Bounds from concavity in the spinless t–V model on a chain with triangles, hexagons and six sites per cell at n = 1/2

Spinless fermions move on an infinite one-dimensional lattice with sites A, B, C, D, E and F in each cell. Each cell's bonds, with the far end's cell offset in brackets, are of three types:
  α: A–C, A–E, B–C, B–E
  β: C–E
  γ: D–E, E–F, C–D(1), F–C(1)
Coordination numbers are 2 for A, B, D and F, and 5 for C and E.

  H = Σ_bonds [−t T_ij + V q_i q_j],

with T_ij = c†_i c_j + h.c. and q_i = n_i − ½. Here t = 1 and V = −0.5. There are n = 1/2 fermions per site, or 3 per cell, and e is the ground-state energy per site. What do energy bounds at other values of V prove about w = ⟨∂H/∂V⟩ per site, in any ground state at V = −0.5?

Bounds on e and w are rounded outwards (lower ones down, upper ones up), and a tiny safety margin can shift even round values. Gaps come from the printed numbers.

Here w = (2/3)⟨q_i q_j on α bonds⟩ + (1/6)⟨q_i q_j on β bonds⟩ + (2/3)⟨q_i q_j on γ bonds⟩, averaged over equivalent terms. The ground state at V = −0.5 is a trial state at any other V, so e(V) ≤ e(−0.5) + (V + 0.5)w. A lower bound at a larger V therefore limits w from below, and one at a smaller V from above.

Lower bounds come from Anderson's argument. In a symmetry-averaged state equivalent terms have equal means, so one cell of H − μ Σ q_i has the same mean as any cluster operator h with the same total coefficient for each type of term. That mean is at least the lowest level of h over all particle numbers. The equivalent sites are A ~ B, C ~ E and D ~ F. The coefficients are optimized on the sites A0 B0 C0 D0 E0 F0, and then on A0 B0 C0 D0 E0 F0 A1 B1 C1 D1 E1 F1 D2, in 3 s a point. Sites are named by position, so B1 is site B of cell 1. Upper bounds are from matrix-product states of bond dimension up to 56. The gap between the two is given relative to the energy that the upper bound gains over uncorrelated sites, filled at random. These have energy 0.

At V = −0.5, with sites numbered from 1 as listed, the coefficients on six sites, at μ = 0, round to
  h = −0.2(T_13 + T_23)/2 − 3.8(T_15 + T_25)/2 − T_35 − 4(T_45 + T_56)/2 − 0.16(q_1 q_3 + q_2 q_3)/2 − 1.84(q_1 q_5 + q_2 q_5)/2 − 0.5 q_3 q_5 − 2(q_4 q_5 + q_5 q_6)/2 − 0.06 q_3 + 0.06 q_5.
With 0, 1, 2, … fermions the lowest levels are about −1.13, −3.920, −3.920, −3.889, −3.909, −3.904, −1.13. The proved minimum gives e ≥ −3.9204/6 = −0.6534. A separate certificate, not shown, has less rounded coefficients, and its own minimum over all particle numbers gives −0.6525.

At V = −1, the coefficients on six sites, at μ = 0.04, round to
  h = −0.7(T_13 + T_23)/2 − 3.3(T_15 + T_25)/2 − T_35 − 4(T_45 + T_56)/2 − 0.44(q_1 q_3 + q_2 q_3)/2 − 3.56(q_1 q_5 + q_2 q_5)/2 − q_3 q_5 − 4(q_4 q_5 + q_5 q_6)/2 − 0.08(q_1 + q_2)/2 − 0.25 q_3 + 0.17 q_5 − 0.08(q_4 + q_6)/2.
The levels are about −2.13, −3.801, −3.805, −3.70, −3.809, −3.808, −2.37. The proved minimum gives e ≥ −3.8086/6 ≥ −0.6348. A separate certificate with less rounded coefficients gives −0.6344.

The table's other lower bounds, including all those on 13 sites, come from separate certificates that are not shown. Unless stated otherwise, what follows uses the better lower bound in each row.
V | lower bound, 6 sites | lower bound, 13 sites | upper bound | gap
−2 | −0.7501 | −0.7501 | – | –
−1.5 | −0.6502 | −0.6251 | – | –
−1 | −0.6344 | −0.6172 | −0.5968 | 3.4%
−0.75 | −0.6405 | −0.6231 | – | –
−0.5 | −0.6525 | −0.6331 | −0.6155 | 2.9%
−0.375 | −0.6600 | −0.6394 | – | –
−0.25 | −0.6685 | −0.6467 | −0.6305 | 2.6%
−0.125 | −0.6775 | −0.6549 | – | –
0 | −0.6872 | −0.6640 | – | –

The chords from V = −0.5 are:
  to −2: w ≤ (−0.6155 + 0.7501)/1.5 ≤ 0.090
  to −1.5: w ≤ (−0.6155 + 0.6251) ≤ 0.010
  to −1: w ≤ (−0.6155 + 0.6172)/0.5 ≤ 0.004
  to −0.75: w ≤ (−0.6155 + 0.6231)/0.25 ≤ 0.031
  to −0.375: w ≥ (−0.6394 + 0.6155)/0.125 ≥ −0.192
  to −0.25: w ≥ (−0.6467 + 0.6155)/0.25 ≥ −0.125
  to −0.125: w ≥ (−0.6549 + 0.6155)/0.375 ≥ −0.106
  to 0: w ≥ (−0.6640 + 0.6155)/0.5 ≥ −0.097
So −0.097 ≤ w ≤ 0.004, from V = 0 and −1. The trial state has −0.055 (uncertified). With six sites the range is −0.144 to 0.035. The short chord to −0.375 is not the best, and over so small a step the gap 0.0176 amounts to 0.14 in w.

At V = −1 the best chords go to −0.125 and −1.5: w ≥ (−0.6549 + 0.5968)/0.875 ≥ −0.067 and w ≤ (−0.5968 + 0.6251)/0.5 ≤ 0.057, against −0.025 in the trial state.
At V = −0.25 the best chords go to 0 and −1: w ≥ (−0.6640 + 0.6305)/0.25 ≥ −0.134 and w ≤ (−0.6305 + 0.6172)/0.75 ≤ −0.017, against −0.065 in the trial state.
These two ranges overlap, so they do not prove that w changes at all. Concavity also fills in the table: e(−0.4375) is at least the average of −0.6331 and −0.6394, so at least −0.6363, and at most −0.6155 + 0.0625 × (0.004) ≤ −0.6152.